Inner projections for two electrons on a sphere around a magnetic monopole

Two electrons on a sphere that is pierced evenly by five flux quanta have H = ½(π₁² + π₂²) + V, with V = 3/r along the chord r, for unit radius. For a radius of 3 bohr the energy is E/9 hartree. The π are kinetic momenta, every Landau level is kept, and there is no Zeeman term. E is the lowest level with total angular momentum 0, whose states are spatially antisymmetric.

Bounds are rounded outwards (lower ones down, upper ones up). Gaps come from the printed numbers.

Write the state as f(r) times the free state in the lowest Landau level. On f, H = 5/2 + K + V, and means ⟨…⟩ have the weight r¹¹ on [0, 2]. Here Krᵏ = ¼k(k + 12) rᵏ − k(k + 10) rᵏ⁻², so Kr = −11/r + (13/4)r and Kr² = −24 + 7r². Its levels are 0, 7, 16, … ⟨Krᵏ⟩ = 0 and ⟨r⟩ = 24/13 give ⟨r⁻¹⟩ = 6/11, ⟨r²⟩ = 24/7, ⟨r³⟩ = 32/5, ⟨r⁴⟩ = 12 and ⟨r⁵⟩ = 384/17.

Schwarz's inequality gives V ≥ |g⟩⟨g|/⟨g²/V⟩ for any g. Choosing g = (K − ε)f makes this weaker repulsion solvable: it lifts as many of K's levels above ε as the quadratic form G = ⟨fg⟩ + ⟨g²/V⟩ has negative directions. Try f = 1 + (3/11)r, with Kf = −3/r + (39/44)r and 1/V = r/3:
⟨f²⟩ = ⟨1 + (6/11)r + (9/121)r²⟩ = 1 + 144/143 + 216/847 = 24907/11011
⟨f Kf⟩ = ⟨−3/r − 9/11 + (39/44)r + (117/484)r²⟩ = −18/11 − 9/11 + 18/11 + 702/847 = 9/847
⟨rf²⟩ = ⟨r + (6/11)r² + (9/121)r³⟩ = 24/13 + 144/77 + 288/605 = 230808/55055
⟨rf Kf⟩ = ⟨−3 − (9/11)r + (39/44)r² + (117/484)r³⟩ = −3 − 216/143 + 234/77 + 936/605 = 4161/55055
⟨r(Kf)²⟩ = ⟨9/r − (117/22)r + (1521/1936)r³⟩ = 54/11 − 108/11 + 3042/605 = 72/605.
So G ≈ 0.050295 − 2.3124ε + 1.3974ε², negative from 0.022 to 1.633. Hence E − 5/2 ≥ 1.632. This f has the exact cusp, so (K + V)f = 9/11 + (39/44)r, with mean 1.63364 and variance 0.00174. Temple's bound with the free level 7 is 1.633.

At ε = 1.633, one level must be lifted:
f = 1 + 0.25r − 0.014r²
g = −2.75/r − 1.297 + 0.40425r − 0.075138r²
⟨fg⟩ ≈ ⟨−2.75/r − 1.9845 + 0.1185r + 0.0440825r² − 0.024444r³ + 0.001051932r⁴⟩ ≈ −3.25841
⟨g²/V⟩ ≈ ⟨2.520833/r + 2.377833 − 0.1803887r − 0.2117885r² + 0.119442r³ − 0.02024969r⁴ + 0.001881906r⁵⟩ ≈ 3.25762.
G ≈ −0.00079 < 0, so E − 5/2 ≥ 1.633. Bazley's projection on 1, 2, 4, 8 and 16 of K's eigenfunctions gives 1.6250, 1.63308, 1.6333929, 1.633397142 and 1.633397162.

Building f from the first n of 1, r, r², …, with Rayleigh–Ritz in the same, encloses E − 5/2. Gaps are relative to V's shift of this level, about 1.63.
n | lower | upper | gap | time
2 | 1.633385 | 1.633399 | 0.00086% | 9 ms
3 | 1.633397103 | 1.633397168 | 4.0×10⁻⁶% | 9 ms
So, with Bazley's lower bound, 4.133397162 ≤ E ≤ 4.133397168.